Gap of an XYZ ferromagnet at its factorizing field on the rectangular lattice

Spins ½ sit on the rectangular lattice (each site has 2 horizontal bonds and 2 vertical bonds). H sums a term h over the bonds: P + 2Q on horizontal bonds and P + Q on vertical bonds, where P projects on 3|↑↑⟩ − 4|↓↓⟩ and Q on the singlet. Bound the least nonzero level Δ in the limit of large tori.

All bounds are rounded outwards (lower ones down, upper ones up). The percentage width comes from the printed bounds.

In Pauli matrices, h = 3/4 − (37/50)XX′ − (13/50)YY′ − (1/4)ZZ′ − (7/100)(Z + Z′) on horizontal bonds and h = 1/2 − (49/100)XX′ − (1/100)YY′ − (7/100)(Z + Z′) on vertical bonds. The two uniform products of |↑⟩ ± (√3/2)|↓⟩ have zero energy, and overlap by 1/7 per site.

Upper bounds. Call one ground state's spin 0 and the orthogonal spin 1. Then h on horizontal bonds gives 01 the energy 37/25 and 11 the energy 1/25, with amplitude −13/25 for 01 ↔ 10 and −2√3/25 for 01 ↔ 11; h on vertical bonds gives 01 the energy 49/50 and 11 the energy 1/25, with amplitude −1/50 for 01 ↔ 10 and −2√3/25 for 01 ↔ 11. Waves of a few flips become orthogonal to both ground states on large tori. One flip spread evenly over all sites costs 2 × 24/25 + 2 × 24/25 = 96/25. The normalized uniform waves of one flip, two on horizontal bonds and two on vertical bonds have the matrix [[96/25,−4√3/25,−4√3/25], [−4√3/25,173/25,0], [−4√3/25,0,198/25]], whose lowest level gives Δ ≤ 3.80. Bloch waves of all configurations within 1 move of one flip (3 per cell, 0.03 s) give 3.80, and 98.8% of the best one's weight is on single flips. Allowing up to 5 moves gains nothing in the first 3 digits.

Lower bounds come from H² ≥ γH. In H², products of disjoint bonds are ≥ 0, and adjacent ones obey {h,h′} ≥ −c(h + h′), with c set by the worse parity sector of three spins:
horizontal then horizontal, on ↓↑↑, ↑↓↑, ↑↑↓, ↓↓↓: h + h′ = [[34,−25,0,−12], [−25,50,−25,0], [0,−25,34,−12], [−12,0,−12,32]]/25, {h,h′} = [[450,−850,769,−492], [−850,1250,−850,600], [769,−850,450,−492], [−492,600,−492,512]]/625, c = 319/850
horizontal then vertical, on ↓↑↑, ↑↓↑, ↑↑↓, ↓↓↓: h + h′ = [[68,−50,0,−24], [−50,75,−25,0], [0,−25,43,−24], [−24,0,−24,64]]/50, {h,h′} = [[900,−1075,913,−984], [−1075,1250,−850,900], [913,−850,450,−684], [−984,900,−684,1024]]/1250, c = 0.2037 ≤ 0.204
vertical then vertical, on ↑↑↑, ↓↓↑, ↓↑↓, ↑↓↓: h + h′ = [[36,−24,0,−24], [−24,57,−25,0], [0,−25,50,−25], [−24,0,−25,57]]/50, {h,h′} = [[648,−1032,1200,−1032], [−1032,1600,−1425,1201], [1200,−1425,1250,−1425], [−1032,1201,−1425,1600]]/2500, c = 7/50
Also h ≤ h² ≤ 2h on horizontal bonds and h² = h on vertical bonds. So the weakest bonds, the horizontal ones, are left with γ = 1 − 4 × 0.204 − 2 × 319/850 ≈ −0.57, which proves nothing.

Knabe's argument squares the star of bonds at each site, which counts each adjacent pair once and each h² twice. The star of 4 has gap ≥ 0.967. Then the weakest bonds, the horizontal ones, are left with γ = 0.967 + 0.967 − 2 ≈ −0.066, which proves nothing.
The squares of bonds have gap ≥ 1.653 (a root of 625x⁴ − 7500x³ + 31152x² − 54167x + 33628). Square each instead, correct the count of h², and pay c for the adjacent pairs left over. Then the weakest bonds, the horizontal ones, are left with γ = 2 × 1.653 − 2 − 2 × 319/850, and Δ ≥ 0.555.

A semidefinite program instead splits H² − γH, sharing out its nearby products and each P and Q among clusters so that every cluster's operator is ≥ 0:
clusters added | shapes so far | unknown weights | Δ ≥ | seconds
three connected sites | 3 | 8 | 0.0389 | 0.02
a site with its neighbours and all their mutual bonds | 4 | 15 | 0.933 | 0.03
loops of 4 sites | 5 | 22 | 2.24 | 0.04
all connected sets of 4 | 13 | 76 | 2.31 | 0.09
all connected sets of 5 | 33 | 324 | 2.74 | 0.5
two loops with a common bond, up to 7 sites | 35 | 352 | 3.57 | 0.6
Without the products of disjoint bonds, the last row would give 0.934.

So 3.57 ≤ Δ ≤ 3.80, a width of 6.1% of the upper bound.